Two-electron density-matrix bounds for RbS at 3.6 Å, (5e, 7o)

The bond is stretched from 2.97 to 3.6 Å. H is the Coulomb Hamiltonian of 5 electrons in the 7 natural orbitals of a ²B₁ CASSCF/def2-SVP (core potential on Rb) solution, with 10 inner orbitals (6 a₁, 2 b₁, 2 b₂) kept full. This finite model is defined by its integrals in double precision, and its lower bounds say nothing about the continuum.

Orbitals (C2v labels; main atomic weights; outer means beyond the valence shells):
1 (b₂): S 3pπ
2 (a₁): σ on S; S 3p 58%, S 3s 35%
3 (b₁): S 3pπ
4 (a₁): outer σ
5 (b₂): outer π
6 (a₁): outer S d
7 (b₁): outer S dπ

The determinant Φ with occupations |2210000⟩ and unpaired spins up lies at −421.2039 hartree. E is H's lowest doublet eigenvalue, in millihartree (mEh) from there, and −E will be called the correlation energy. How closely does each positivity condition bound E, and what does it forbid?

Energy bounds are rounded outwards (lower ones down, upper ones up). The gaps and percentages that follow come from the printed numbers, and are rounded down where marked ≥.

⟨H⟩ is linear in the one- and two-electron density matrices (the moments), so its minimum under conditions that every state obeys is a lower bound, here certified in interval arithmetic. The minimizing moments are called the optimum. With annihilators a, occupations n = a†a and their total N, ⟨B†B⟩ ≥ 0 for any linear combination B of monomials aa (D), a†a† (Q) or a†a (G). For aaa (T1) or a†aa (T2), the three-electron terms cancel in ⟨B†B + BB†⟩ ≥ 0. With S_z = S = 1/2, the sum rules are ⟨X(N↑ − 3)⟩ = ⟨X(N↓ − 2)⟩ = ⟨XS₊⟩ = 0 for X = 1 or a†a. They fix 3 ↑↑, 6 ↑↓ and 1 ↓↓ electron pairs, and 6, 20 and 10 hole pairs. The 503 distinct moments fill blocks of these sizes.
operators | A₁ | A₂ | B₁ | B₂
D, Q, ΔS_z = 0 | 17 | 8 | 12 | 12
D, Q, ΔS_z = ±1 | 5 | 4 | 6 | 6
G, ΔS_z = 0 | 34 | 16 | 24 | 24
G, ΔS_z = ±1 | 17 | 8 | 12 | 12
T1, ΔS_z = ±1/2 | 39 | 36 | 36 | 36
T1, ΔS_z = ±3/2 | 7 | 12 | 8 | 8
T2, ΔS_z = ±1/2 | 138 | 108 | 122 | 122
T2, ΔS_z = ±3/2 | 39 | 36 | 36 | 36

H couples Φ by V = 110 mEh to a function with occupations |2012000⟩ that lies Δ = 1593 above it, so those two alone reach about Δ/2 − √(V² + Δ²/4) = −7.6. Full CI (124 ²B₁ functions) gives a state Ψ with the leading weights |2210000⟩ 0.979, |2012000⟩ 0.0038, |1111100⟩ 0.0033, |0210020⟩ 0.0022, |1110110⟩ 0.0017, |0210200⟩ 0.0016 and occupations 1.986, 1.977, 0.998, 0.013, 0.011, 0.008, 0.006. Another doublet lies only about 8.7 mEh higher, so an optimum may resemble a mixture of states more than Ψ. Ψ proves E ≤ −39.2863 and is numerically exact, so a lower bound's gap to that is its own slack. Among cheaper upper bounds, CISD (38 functions) gives −38.80, CISDT (87 functions) gives −38.96 and CISDTQ (119 functions) gives −39.2852, with excitations counted by orbital occupations.

In the ladder, Pauli caps each spin orbital at one electron. An eigenvalue is the least value of a condition's mean square over B with coefficients of norm 1, and the last column has those below −10⁻⁵ of the next two conditions, at each optimum.
conditions | E ≥ | gap | gap over −E | seconds | eigenvalues
D | −533 | 493.7137 | 1257% | 0.1 | Q −1.3, G −3.2
D+Pauli | −368 | 328.7137 | 837% | 0.09 | Q −0.83, G −1.6
DQ | −145.2 | 105.9137 | 270% | 0.1 | G −0.24, T1 −0.075
DG | −46.60 | 7.3137 | 19% | 0.2 | Q −0.0072, T1 −0.0075
DQG | −45.57 | 6.2837 | 16% | 0.2 | T1 −0.0031, T2 −0.0050
DQG+T1 | −42.20 | 2.9137 | 7.4% | 0.4 | T2 −0.0021
DQG+T2 | −39.3272 | 0.0409 | 0.10% | 2.8 | –
DQG+T1+T2 | −39.3272 | 0.0409 | 0.10% | 3.0 | –

D alone lets orbital 2 [σ on S] hold 2.39 electrons, and Pauli closes 33% of the D gap.

The D+Pauli optimum violates Q, for example on orbitals 1 [S 3pπ] and 2 [σ on S]. Take B₁ = a†₁↑a†₁↓ and B₂ = a†₂↑a†₂↓.
rounded mean of | Ψ | D+Pauli
B₁†B₁ = (1−n₁↑)(1−n₁↓) = 1 − n₁↑ − n₁↓ + n₁↑n₁↓ | 0.004 | 0.448
B₂†B₂ = (1−n₂↑)(1−n₂↓) = 1 − n₂↑ − n₂↓ + n₂↑n₂↓ | 0.007 | 0.406
B₁†B₂ = a₁↓a₁↑a†₂↑a†₂↓ = a†₂↑a†₂↓a₁↓a₁↑ | 0.002 | −1.229
In the last column the cross term's size exceeds the Cauchy–Schwarz limit √(0.448×0.406) = 0.426. For B = B₁ + B₂, ⟨B†B⟩ = 0.448 + 0.406 − 2×1.229 = −1.604, against 0.015 in Ψ. In all, Q closes 68% of the D+Pauli gap. Imposing this 2×2 block alone gives E ≥ −346, or 9.9% of the gain from Q. All of Q on these 2 orbitals gives E ≥ −338, or 13% of that gain.

The DQ optimum violates G, for example on orbitals 2 [σ on S], 3 [S 3pπ] and 6 [outer S d]. Take B₁ = a†₃↓a₆↓ and B₂ = a†₂↑a₃↑.
rounded mean of | Ψ | DQ
B₁†B₁ = (1−n₃↓)n₆↓ = n₆↓ − n₃↓n₆↓ | 0.003 | 0.010
B₂†B₂ = (1−n₂↑)n₃↑ = n₃↑ − n₂↑n₃↑ | 0.010 | −0.007
B₁†B₂ = a†₆↓a₃↓a†₂↑a₃↑ = a†₂↑a†₆↓a₃↓a₃↑ | 0.000 | 0.026
The last column's −0.007 for B₂ is already impossible, and the cross term makes it worse. For B = B₁ − B₂, ⟨B†B⟩ = 0.010 − 0.007 − 2×0.026 = −0.049, against 0.013 in Ψ. In all, G closes 94% of the DQ gap. Imposing this 2×2 block alone gives E ≥ −143.8, or 1.4% of the gain from G. All of G on these 3 orbitals gives E ≥ −139.2, or 6.0% of that gain.

The DG optimum violates Q, for example on orbitals 1 [S 3pπ], 2 [σ on S], 4 [outer σ] and 5 [outer π]. Take B₁ = a†₅↑a†₅↓, B₂ = a†₄↑a†₄↓, B₃ = a†₂↑a†₂↓ and B₄ = a†₁↑a†₁↓.
rounded mean of | Ψ | DG
B₁†B₁ = (1−n₅↑)(1−n₅↓) = 1 − n₅↑ − n₅↓ + n₅↑n₅↓ | 0.9914 | 0.9910
B₂†B₂ = (1−n₄↑)(1−n₄↓) = 1 − n₄↑ − n₄↓ + n₄↑n₄↓ | 0.9909 | 0.9902
B₃†B₃ = (1−n₂↑)(1−n₂↓) = 1 − n₂↑ − n₂↓ + n₂↑n₂↓ | 0.0071 | 0.0077
B₄†B₄ = (1−n₁↑)(1−n₁↓) = 1 − n₁↑ − n₁↓ + n₁↑n₁↓ | 0.0040 | 0.0053
B₁†B₂ = a₅↓a₅↑a†₄↑a†₄↓ = a†₄↑a†₄↓a₅↓a₅↑ | 0.0021 | 0.0038
B₁†B₃ = a₅↓a₅↑a†₂↑a†₂↓ = a†₂↑a†₂↓a₅↓a₅↑ | −0.0281 | −0.0407
B₁†B₄ = a₅↓a₅↑a†₁↑a†₁↓ = a†₁↑a†₁↓a₅↓a₅↑ | −0.0399 | −0.0414
B₂†B₃ = a₄↓a₄↑a†₂↑a†₂↓ = a†₂↑a†₂↓a₄↓a₄↑ | −0.0619 | −0.0735
B₂†B₄ = a₄↓a₄↑a†₁↑a†₁↓ = a†₁↑a†₁↓a₄↓a₄↑ | −0.0095 | −0.0163
B₃†B₄ = a₂↓a₂↑a†₁↑a†₁↓ = a†₁↑a†₁↓a₂↓a₂↑ | 0.0024 | −0.0008
For B = B₁ + B₂ + 10B₃ + 7B₄, the last column gives ⟨B†B⟩ = 0.9910 + 0.9902 + 100×0.0077 + 49×0.0053 + 2×0.0038 − 20×0.0407 − 14×0.0414 − 20×0.0735 − 14×0.0163 − 140×0.0008 = −0.1853, against 0.7369 in Ψ. In all, Q closes 14% of the DG gap. Imposing this 4×4 block alone gives E ≥ −46.51, or 8.7% of the gain from Q. All of Q on these 4 orbitals gives E ≥ −46.50, or 9.7% of that gain.

The DQG optimum violates T1, for example on orbitals 1, 3 [S 3pπ] and 6 [outer S d]. For B = a₆↑a₃↑a₁↑ (braces are anticommutators), {B†, B} = n₁↑n₃↑n₆↑ + (1−n₁↑)(1−n₃↑)(1−n₆↑) = 1 − n₁↑ − n₃↑ − n₆↑ + n₁↑n₃↑ + n₁↑n₆↑ + n₃↑n₆↑ has the mean 0.0009 in Ψ, but −0.0011 in that optimum. In all, T1 closes 54% of the DQG gap. Imposing this inequality alone gives E ≥ −45.45, or 3.6% of the gain from T1. All of T1 on these 3 orbitals gives E ≥ −45.45, or 3.6% of that gain.

The DQG optimum violates T2, for example on orbitals 1, 3 [S 3pπ], 5 [outer π], 6 [outer S d] and 7 [outer S dπ]. Take B₁ = a†₃↑a₆↑a₅↑ and B₂ = a†₇↑a₆↑a₁↑.
rounded mean of | Ψ | DQG
{B₁†, B₁} = (1−n₃↑)n₅↑n₆↑ + n₃↑(1−n₅↑)(1−n₆↑) = n₃↑ − n₃↑n₅↑ − n₃↑n₆↑ + n₅↑n₆↑ | 0.9878 | 0.9892
{B₂†, B₂} = n₁↑n₆↑(1−n₇↑) + (1−n₁↑)(1−n₆↑)n₇↑ | 0.0020 | −0.0002
{B₁†, B₂} = −[n₆↑ + (1−n₆↑)]a†₅↑a†₇↑a₃↑a₁↑ = −a†₅↑a†₇↑a₃↑a₁↑ | 0.0205 | 0.0246
The last column's −0.0002 for B₂ is already impossible, and the cross term makes it worse. For B = B₁ − 23B₂, ⟨B†B + BB†⟩ = 0.9892 − 529×0.0002 − 46×0.0246 = −0.2482, against 1.1028 in Ψ. In all, T2 closes 99.3% of the DQG gap. Imposing this 2×2 block alone gives E ≥ −45.54, or 0.5% of the gain from T2. All of T2 on these 5 orbitals gives E ≥ −44.62, or 15% of that gain.

The DQG+T1 optimum violates T2, for example on orbitals 2 [σ on S] and 6 [outer S d]. For B = a†₆↓a₆↑a₂↓, {B†, B} = n₂↓n₆↑(1−n₆↓) + (1−n₂↓)(1−n₆↑)n₆↓ = n₆↓ + n₂↓n₆↑ − n₂↓n₆↓ − n₆↑n₆↓ has the mean 0.0012 in Ψ, but −0.0003 in that optimum. In all, T2 closes 99% of the DQG+T1 gap. Imposing this inequality alone gains next to nothing. All of T2 on these 2 orbitals gives E ≥ −42.08, or 4.2% of the gain from T2.

The optima's moments, here and above, are uncertified. In this selection, n with no arrow counts both spins.
rounded mean of | Ψ | DQG+T1+T2 | DQG+T1 | DQG | DQ
n₁ | 1.986 | 1.985 | 1.868 | 1.825 | 1.614
n₂ | 1.977 | 1.977 | 1.976 | 1.976 | 1.936
n₃ | 0.998 | 0.999 | 1.113 | 1.152 | 1.284
n₄ | 0.013 | 0.013 | 0.015 | 0.016 | 0.051
n₅ | 0.011 | 0.011 | 0.012 | 0.013 | 0.047
n₆ | 0.008 | 0.008 | 0.009 | 0.010 | 0.027
n₇ | 0.006 | 0.006 | 0.007 | 0.008 | 0.040
a†₄↑a†₄↓a₂↓a₂↑ | −0.062 | −0.062 | −0.066 | −0.070 | −0.154
a†₆↑a†₆↓a₁↓a₁↑ | −0.047 | −0.047 | −0.047 | −0.047 | −0.083
a†₅↑a†₅↓a₁↓a₁↑ | −0.040 | −0.040 | −0.043 | −0.041 | −0.107

So −39.3272 ≤ E ≤ −39.2863. CISD provably holds at least 38.80/45.57 ≥ 85.1% of the correlation energy by DQG, and 38.80/39.3272 ≥ 98.6% by DQG+T1+T2.